Rydberg blockade on a 29-site patch of the honeycomb lattice, at detuning Δ = 2

29 atoms sit on a triangular grid of spacing 1 (dots are empty):
   .   .   .   1   2   .   3
 .   .   4   5   .   6   7
   8   9   .  10  11   .  12
13   .  14  15   .  16  17
  18  19   .  20  21   .  22
 .   .  23  24   .  25  26
   .   .   .  27  28   .  29
A radius of 1.9 blockades 95 pairs. No such pair may be doubly excited. In units of half the Rabi frequency, H = −Σ σˣᵢ − Δk on the allowed configurations, where k counts excited atoms and Δ = 2. Bound the lowest energy E₀.

Bounds, including those on Hψ/ψ, ⟨k⟩ and the cliques' levels, are rounded outwards (lower ones down, upper ones up). Widths come from the printed bounds.

Keeping the blockade only inside the cliques {1,4,5,10}, {2}, {3,6,7,12}, {8,13,18}, {9,14,15,19}, {11,16,17,21}, {20,23,24,27}, {22,25,26,29}, {28} enlarges the space, which can only lower the energy. Each clique is then a superatom whose drive grows as √size, with lowest level −(2 + √(4 + 4×4))/2 > −3.237, −(2 + √(4 + 4×3))/2 = −3 and −(2 + √(4 + 4×1))/2 > −2.415, so E₀ ≥ −6×3.237 − 3 − 2×2.415 = −27.252.

Off-diagonal elements are ≤ 0, so E₀ ≥ min Hψ/ψ for any ψ > 0 (Barta). The N(k) configurations with k excitations leave at most F(k) atoms free to be excited. Take ψ = 0.95ᵏ. Then Hψ/ψ (last column) is lowest for an excited set that leaves the most free:
k | N | such a set | its free atoms | F | −k/0.95 − 2k − 0.95F ≥
0 | 1 | {} | {1…29} | 29 | −27.55
1 | 29 | {3} | {1,2,4,5,8,9,10,11,13…29} | 25 | −26.81
2 | 311 | {2,3} | {4,8,9,10,13…29} | 21 | −26.06
3 | 1573 | {2,3,29} | {4,8,9,10,13…21,23,24,27,28} | 17 | −25.31
4 | 3980 | {2,3,17,29} | {4,8,9,10,13,14,15,18,19,20,23,24,27,28} | 14 | −25.52
5 | 4988 | {2,3,17,28,29} | {4,8,9,10,13,14,15,18,19,20,23} | 11 | −25.72
6 | 2941 | {2,3,4,13,15,23} | {16,17,22,25,26,28,29} | 7 | −24.97
7 | 748 | {2,3,4,13,15,23,28} | {16,17,22,29} | 4 | −25.17
8 | 69 | {2,3,4,13,15,23,28,29} | {16,17} | 2 | −26.33
9 | 2 | {2,3,4,13,15,16,23,28,29} | {} | 0 | −27.48
So this ψ gives E₀ ≥ −27.55. From above, ψ = 4.5ᵏ weights the rows by N×20.25ᵏ, mostly k = 6 (4.7%), k = 7 (23.9%), k = 8 (44.7%) and k = 9 (26.3%). The unrounded weights give ⟨k⟩ ≥ 7.917, so E₀ ≤ −(2 + 2/4.5)⟨k⟩ ≤ −19.35.

Now let ψ be any function of k. Barta gives E₀ ≥ −25.49 if every ratio r(k) = ψ(k+1)/ψ(k) has F(k)r(k) ≤ 25.49 − 2k − k/r(k−1). Rounding each down:
  r(0) = 25.49/29 → 0.878
  r(1) = (25.49 − 2 − 1/0.878)/25 → 0.894
  r(2) = (25.49 − 4 − 2/0.894)/21 → 0.916
  r(3) = (25.49 − 6 − 3/0.916)/17 → 0.953
  r(4) = (25.49 − 8 − 4/0.953)/14 → 0.949
  r(5) = (25.49 − 10 − 5/0.949)/11 → 0.929
  r(6) = (25.49 − 12 − 6/0.929)/7 → 1.004
  r(7) = (25.49 − 14 − 7/1.004)/4 → 1.129
  r(8) = (25.49 − 16 − 8/1.129)/2 → 1.202
and finally 25.49 − 18 − 9/1.202 ≈ 0.0025 ≥ 0. This is a tridiagonal eigenproblem with squared off-diagonals (k+1)F(k) = 29, 50, 63, 68, 70, 66, 49, 32, 18. Rayleigh's upper bound replaces F(k) by its mean (k+1)N(k+1)/N(k), giving 29, 2²×311/29 ≈ 42.9, 3²×1573/311 ≈ 45.5, 4²×3980/1573 ≈ 40.5, 5²×4988/3980 ≈ 31.3, 6²×2941/4988 ≈ 21.2, 7²×748/2941 ≈ 12.5, 8²×69/748 ≈ 5.90, 9²×2/69 ≈ 2.35.

Barta's and Rayleigh's bounds, each optimized separately, with parameters counted after symmetry and widths relative to the 4.1402 that driving provably gains below −18:
  ψ(k), from the two tridiagonal eigenvalues (9 parameters): [−25.4874, −19.7013], 140%
  a factor per excited atom (17 parameters, 0.2 s): [−25.2995, −22.1327], 76%
  × a function of k (25 parameters, 0.3 s): [−23.6911, −22.1344], 38%
  × a factor per free atom (41 parameters, 1 s): [−22.3146, −22.1396], 4.2%
  × pair factors at distance 2 in the blockade graph (112 parameters, 21 s): [−22.1874, −22.1399], 1.1%
  eigenvector (all 14,642 configurations): [−22.1403, −22.1402]

Elsewhere ψ(k) gives [−6.01, −5.43] at Δ = −4, [−15.00, −11.56] at Δ = 0 and [−180.90, −180.11] at Δ = 20. For large Δ the ends approach −9Δ − 18/Δ and −9Δ − 2.35/Δ.